Temple and Schur bounds for Fe₄ as a square with coupled diagonals

All 4 sites are Fe³⁺ (s = 5/2). H = Σ J Sᵢ·Sⱼ over 6 bonds (model values, cm⁻¹):
J = 40 on 3–4
J = 30 on 1–4, 2–3
J = 26 on 1–2
J = 20 on 2–4
J = 18 on 1–3
Bound E(S), the lowest energy of total spin S, and find the ground state's spin.

Bounds are rounded outwards (lower ones down, upper ones up), and the squared elements w and the terms of Schur's sum are rounded up. Errors and differences come from the printed numbers.

With S(…) summing spins, H is H₀ = 18 S₁·S₃ + 20 S₂·S₄ + 30 S(1,3)·S(2,4) plus V = −4 S₁·S₂ + 10 S₃·S₄. If S(1,3) and S(2,4) have spins a and b, H₀ has Kambe's levels ε = −6 a(a+1) − 5 b(b+1) + 15 S(S+1) − 332.5. Piece by piece,
  −4 S₁·S₂ ≥ −4×(5/2)×(5/2) = −25
  10 S₃·S₄ ≥ −10×(5/2)×(5/2 + 1) = −87.5
So V ≥ −25 − 87.5 = −112.5.

By Weyl, a sector's nth level is at least its nth ε − 112.5; ρ is this bound for n = 2. Its first Kambe state has ⟨H⟩ = η ≥ E, where each bond of V adds J × projection factors × the dot product of the groups it joins. V's squared elements w to other states follow from 6j symbols, and only nonzero ones are listed. Temple gives E ≥ η − Σw/(ρ − η) if η < ρ. The Schur complement gives E ≥ L if L < ρ and Σ w/(ε − 112.5 − L) ≤ η − L.

S = 0, 6 multiplets: (a, b) = (5, 5) at ε = −662.5, (4, 4) at −552.5, (3, 3) at −464.5, (2, 2) at −398.5, …
  η = −662.5 − 4×(1/2)×(1/2)×(−30) + 10×(1/2)×(1/2)×(−30) = −707.5, and ρ = −665.
  To (4, 4) at −552.5: w = (−4 + 10)²×275/144 = 68.75
  Temple: E ≥ −707.5 − 68.75/42.5 ≥ −709.118.
  Schur: L = −709.061 works, as 68.75/44.061 ≤ 1.5604 ≤ 1.561.

S = 1, 15 multiplets: (a, b) = (5, 5) at ε = −632.5, (5, 4) at −582.5, (4, 5) at −572.5, (4, 4) at −522.5, …
  η = −632.5 − 4×(1/2)×(1/2)×(−29) + 10×(1/2)×(1/2)×(−29) = −676, and ρ = −695.
  To (5, 4) at −582.5: w = (−4 − 10)²×3/8 = 73.5
  To (4, 5) at −572.5: w = (−4 − 10)²×3/8 = 73.5
  To (4, 4) at −522.5: w = (−4 + 10)²×11/6 = 66
  Temple fails, as η ≥ ρ.
  Schur: L = −699.293 works, as 73.5/4.293 + 73.5/14.293 + 66/64.293 ≤ 17.1209 + 5.1424 + 1.0266 = 23.2899 ≤ 23.293.

S = 2, 21 multiplets: (a, b) = (5, 5) at ε = −572.5, (5, 4) at −522.5, (4, 5) at −512.5, (5, 3) at −482.5, …
  η = −572.5 − 4×(1/2)×(1/2)×(−27) + 10×(1/2)×(1/2)×(−27) = −613, and ρ = −635.
  To (5, 4) at −522.5: w = (−4 − 10)²×13/12 < 212.334
  To (4, 5) at −512.5: w = (−4 − 10)²×13/12 < 212.334
  To (4, 4) at −462.5: w = (−4 + 10)²×91/54 < 60.6667
  Temple fails, as η ≥ ρ.
  Schur: L = −645.198 works, as 212.334/10.198 + 212.334/20.198 + 60.6667/70.198 ≤ 20.821142 + 10.512626 + 0.864223 = 32.197991 ≤ 32.198.

Diagonalization certifies −708.05207 ≤ E(0) ≤ −708.05206. Errors from that upper end, relative to η − E ≈ −707.5 + 708.05206 = 0.55206, with Schur and Ritz keeping the lowest Kambe states exactly:
  Weyl: ≥ −775 (12127%)
  Temple: ≥ −709.118 (193%)
  1 state: ≥ −709.061 (183%), ≤ −707.5 (100%)
  2 states: ≥ −708.0553 (0.59%), ≤ −708.0476 (0.81%)
  3 states: ≥ −708.05209 (<0.01%), ≤ −708.05203 (<0.01%)
Second-order perturbation theory, −707.5 − 68.75/110 ≈ −708.125, is too low by 13% of η − E.

For other spins Weyl gives E(3) ≥ −595 from (5, 5), E(4) ≥ −475 from (5, 5), E(5) ≥ −325 from (5, 5), and no less for the rest. So S = 0 is lowest, by between −699.293 + 708.05206 = 8.75906 and −676 + 708.05207 = 32.05207 cm⁻¹.